Lowest level of a hexomino with repulsive and attractive walls

· A B C
· D · ·
E F · ·

In the union of these 6 unit squares, a particle has the energy ∫|∇ψ|² + ∮αψ², so that ∂ψ/∂n + αψ = 0 on the boundary. Here α = −0.5 along the bottom of EF and the bottom of BC; and α = 2 on every other wall. Bound the lowest eigenvalue λ, in the continuum, and decide its sign. Where is the coarse lower bound's slack?

Bounds are rounded outwards (lower ones down, upper ones up). Gaps come from the printed numbers.

A constant ψ gives λ ≤ (2×10 − 0.5×4)/6 = 3. Along a straight run of squares, the energy per unit probability is at least the lowest level of an interval with the same length and end coefficients.

direction | runs | length | α at the ends | level ≥
along x | ABC | 3 | 2, 2 | 0.631
along x | D | 1 | 2, 2 | 2.960
along x | EF | 2 | 2, 2 | 1.159
along y | ADF | 3 | −0.5, 2 | −0.214
along y | B, C, E | 1 | −0.5, 2 | 0.330

No square's two runs are cheaper than A's, so slicing gives λ ≥ 0.417.

From above, try a piecewise bilinear ψ with these corner values:

 ·  1  3  4  2
 ·  2  5 11  5
 3  6  4  ·  ·
 8 17  8  ·  ·

Summed over A to F, ∫|∇ψ|² = (52 + 220 + 262 + 40 + 636 + 568)/6 = 889/3 and ∫ψ² = (298 + 1294 + 1216 + 664 + 2910 + 3028)/36 = 4705/18. The integral of ψ² is 460 where α = −0.5 and 509/3 where α = 2. So λ ≤ 7302/4705 ≤ 1.552.

Hersch's method gives each shared edge its own number p, and adds p∫ψ² over that edge to the energy on one side and −p∫ψ² on the other, which changes nothing in total. Each square then separates into intervals with these Robin coefficients at their ends (α at walls), and λ is at least the lowest square's level. The table gives each interval's two coefficients and its ground state, with rounded constants and coordinates measured within the square, and adds up the exact levels, each rounded down.

square | x ends: ground state | y ends: ground state | level ≥
A | (2, −1): sinh(0.871x + 0.47) | (0.73, 2): cos(1.43y − 0.47) | −0.759 + 2.030 = 1.271
B | (1, 0.15): cos(0.960x − 0.81) | (−0.5, 2): sin(0.575(1−y) + 0.28) | 0.922 + 0.330 = 1.252
C | (−0.15, 2): sin(0.967(1−x) + 0.45) | (−0.5, 2): sin(0.575(1−y) + 0.28) | 0.934 + 0.330 = 1.264
D | (2, 2): cos(1.72x − 0.86) | (−0.76, −0.73): cosh(1.30(1−y) − 0.63) | 2.960 − 1.696 = 1.264
E | (2, −0.15): sin(0.967x + 0.45) | (−0.5, 2): sin(0.575(1−y) + 0.28) | 0.934 + 0.330 = 1.264
F | (0.15, 2): sin(1.17(1−x) + 0.53) | (−0.5, 0.76): sinh(0.332(1−y) + 0.47) | 1.367 − 0.111 = 1.256

Hence λ ≥ 1.252, set by B. Subdividing tightens this. Each row below uses the optimal p on its grid for the lower bound, and Rayleigh–Ritz with piecewise biquadratic functions for the upper one. The best trial state's kinetic energy is 1.13. Graded parts grow as 1:3:5:… from both ends.

parts per side | numbers p | functions | lower | upper | gap/kinetic energy | time
1 | 5 | 39 | 1.260 | 1.325 | 5.8% | 8 ms
2 equal | 34 | 125 | 1.282 | 1.316 | 3.0% | 10 ms
4 graded | 164 | 441 | 1.3010 | 1.3102 | 0.81% | 30 ms
8 graded | 712 | 1649 | 1.3067 | 1.3092 | 0.22% | 80 ms
16 graded | 2960 | 6369 | 1.30839 | 1.30903 | 0.057% | 0.3 s

The attraction is too weak to pull λ below zero, which slicing is the first to prove.

With undivided squares, the best p makes all 6 levels equal, and their Lagrange multipliers act as probabilities. On the best trial state the 6 inequalities have a total slack of 1.30903 − 1.260 ≈ 0.049. The shares, uncertified, are:

square | multiplier | trial probability | slack
B | 33.2% | 25.0% | 20.5%
F | 15.5% | 23.2% | 12.5%
C | 24.7% | 19.7% | 0.2%
E | 13.1% | 19.6% | 1.5%
D | 5.9% | 6.5% | 45.1%
A | 7.6% | 6.0% | 20.2%